A copper complex with 11 nuclei, in a field

An electron spin 1/2 has H = 400 Sᶻ + Σ A S·I (model values, MHz) with 4 × ¹⁴N (I = 1, A = 24), 1 × ¹H (I = 1/2, A = 12), 4 × ¹⁴N (I = 1, A = 5), 1 × ³⁵Cl (I = 3/2, A = 3) and 1 × ⁶³Cu (I = 3/2, A = −40). Bound the lowest energy E at M = Sᶻ + Σ Iᶻ = −7, 0 and 6.

Bounds are rounded outwards (lower ones down, upper ones up), and the pieces' minima and the coefficients in Hψ/ψ are rounded down. Gains and percentages come from the printed bounds.

A star of bonds has no sign problem, so by Perron–Frobenius each group's total spin K is maximal in the lowest state, K = (4, 1/2, 4, 3/2, 3/2). Give each a piece A S·K + βSᶻ − μm, with m = Sᶻ + Kᶻ. These sum to H − μM if Σβ = 400 + 4μ, and then E ≥ μM + the sum of their minima. Their lower Breit–Rabi levels are −A/4 − μm − ½√(A²(K+½)² + 2Aβm + β²), or AK/2 ± β/2 − μm in the stretched states m = ±(K+½). With μ = 0, β = (261, 61, 55, 23, 0) gives E ≥ −181.808 − 34.085 − 38.184 − 14.008 − 30.000 = −298.085 at every M.

Barta's bound is E ≥ min Hψ/ψ for any ψ > 0, with the off-diagonal elements made negative. View a group as 2K qubits with n up, and take ψ = Π zⁿ. To the diagonal energy, flip-flops add −Σ|A|z(2K − n)/2 with the electron up, and −Σ|A|n/(2z) with it down.

M = −7. The basis state Sᶻ = −1/2, Kᶻ = (1, −1/2, −4, −3/2, −3/2) gives E ≤ −(400 + 24×1 − 12×1/2 − 5×4 − 3×3/2 + 40×3/2)/2 = −226.75. With μ = −11.5 the minima are:
  A = 24, β = 378.6, at m = 1/2: −6 + 5.75 − ½√(108² + 9086.4 + 378.6²) ≥ −202.790
  A = 12, β = 1, at m = 0: −3 − ½√(12² + 1²) ≥ −9.021
  A = 5, β = 14.1, at m = −9/2 (stretched): 10 − 7.05 − 51.75 ≥ −48.800
  A = 3, β = −6.3, at m = −2 (stretched): 2.25 + 3.15 − 23 ≥ −17.600
  A = −40, β = −33.4, at m = −2 (stretched): −30 + 16.7 − 23 ≥ −36.300
So E ≥ −202.790 − 9.021 − 48.800 − 17.600 − 36.300 + 80.5 = −234.011. With z = (3.58, 0.642, 0.195, 0.108, 1), Hψ/ψ is at least:
  electron up, Σn = 4: −245.168 + 54.96n₁ + 9.852n₂ + 2.987n₃ + 1.662n₄, least at (0, 0, 0, 1, 3): −243.506
  electron down, Σn = 5: −166.75 − 15.352n₁ − 15.346n₂ − 15.321n₃ − 15.389n₄, least at (2, 0, 0, 3, 0): −243.621
So E ≥ −243.621 by Barta. Diagonalizing 134 states certifies [−233.9714, −233.9713], with ⟨Kᶻ⟩ ≈ (0.93, −0.48, −3.99, −1.50, −1.48).

M = 0. The basis state Sᶻ = −1/2, Kᶻ = (4, 1/2, −1, −3/2, −3/2) gives E ≤ −(400 + 24×4 + 12×1/2 − 5×1 − 3×3/2 + 40×3/2)/2 = −276.25. With μ = −2.7 the minima are:
  A = 24, β = 230, at m = 7/2: −6 + 9.45 − ½√(108² + 38640 + 230²) ≥ −157.177
  A = 12, β = 55.1, at m = 0: −3 − ½√(12² + 55.1²) ≥ −31.196
  A = 5, β = 106.5, at m = −3/2: −1.25 − 4.05 − ½√(22.5² − 1597.5 + 106.5²) ≥ −55.924
  A = 3, β = 7.4, at m = −1: −0.75 − 2.7 − ½√(6² − 44.4 + 7.4²) ≥ −6.855
  A = −40, β = −9.8, at m = −2 (stretched): −30 + 4.9 − 5.4 ≥ −30.500
So E ≥ −157.177 − 31.196 − 55.924 − 6.855 − 30.500 = −281.652. With z = (3.9, 3.9, 3.9, 1, 1), Hψ/ψ is at least:
  electron up, Σn = 11: −373.55 + 58.8n₁ + 29.4n₂ + 12.25n₃ + 3n₄, least at (0, 0, 5, 3, 3): −303.3
  electron down, Σn = 12: −166.75 − 15.077n₁ − 7.539n₂ − 3.142n₃ − 3n₄, least at (8, 1, 3, 0, 0): −304.331
So E ≥ −304.331 by Barta. Diagonalizing 488 states certifies [−278.9331, −278.9330], with ⟨Kᶻ⟩ ≈ (3.98, 0.50, −0.99, −1.49, −1.49).

M = 6. The basis state Sᶻ = −1/2, Kᶻ = (4, 1/2, 4, −1/2, −3/2) gives E ≤ −(400 + 24×4 + 12×1/2 + 5×4 − 3×1/2 + 40×3/2)/2 = −290.25. With μ = −1.55 the minima are:
  A = 24, β = 257, at m = 7/2: −6 + 5.425 − ½√(108² + 43176 + 257²) ≥ −174.421
  A = 12, β = 60, at m = 0: −3 − ½√(12² + 60²) ≥ −33.595
  A = 5, β = 53, at m = 7/2: −1.25 + 5.425 − ½√(22.5² + 1855 + 53²) ≥ −31.778
  A = 3, β = 29, at m = 0: −0.75 − ½√(6² + 29²) ≥ −15.558
  A = −40, β = −5.2, at m = −2 (stretched): −30 + 2.6 − 3.1 ≥ −30.500
So E ≥ −174.421 − 33.595 − 31.778 − 15.558 − 30.500 − 9.3 = −295.152. With z = (6.49, 13.98, 34.95, 58.92, 1), Hψ/ψ is at least:
  electron up, Σn = 17: −1564.31 + 89.88n₁ + 89.88n₂ + 89.875n₃ + 89.88n₄, least at (6, 0, 8, 0, 3): −306.03
  electron down, Σn = 18: −166.75 − 13.849n₁ − 6.43n₂ − 2.572n₃ − 1.526n₄, least at (8, 1, 8, 1, 0): −306.074
So E ≥ −306.074 by Barta. Diagonalizing 193 states certifies [−292.60473, −292.60472], with ⟨Kᶻ⟩ ≈ (3.99, 0.50, 4.00, −0.50, −1.49).

Each bound's distance from the upper end of E's enclosure, relative to that end's gain below the basis state. The last two bounds optimize a log ψ that is quadratic in the n's:
M | gain | pieces | Barta | quadratic, lower | quadratic, upper
−7 | 7.2213 | 0.55% | 134% | −233.9717 (<0.01%) | −233.9713 (<0.01%)
0 | 2.683 | 101% | 947% | −280.05 (42%) | −278.9297 (0.12%)
6 | 2.35472 | 108% | 572% | −292.90 (13%) | −292.60431 (0.017%)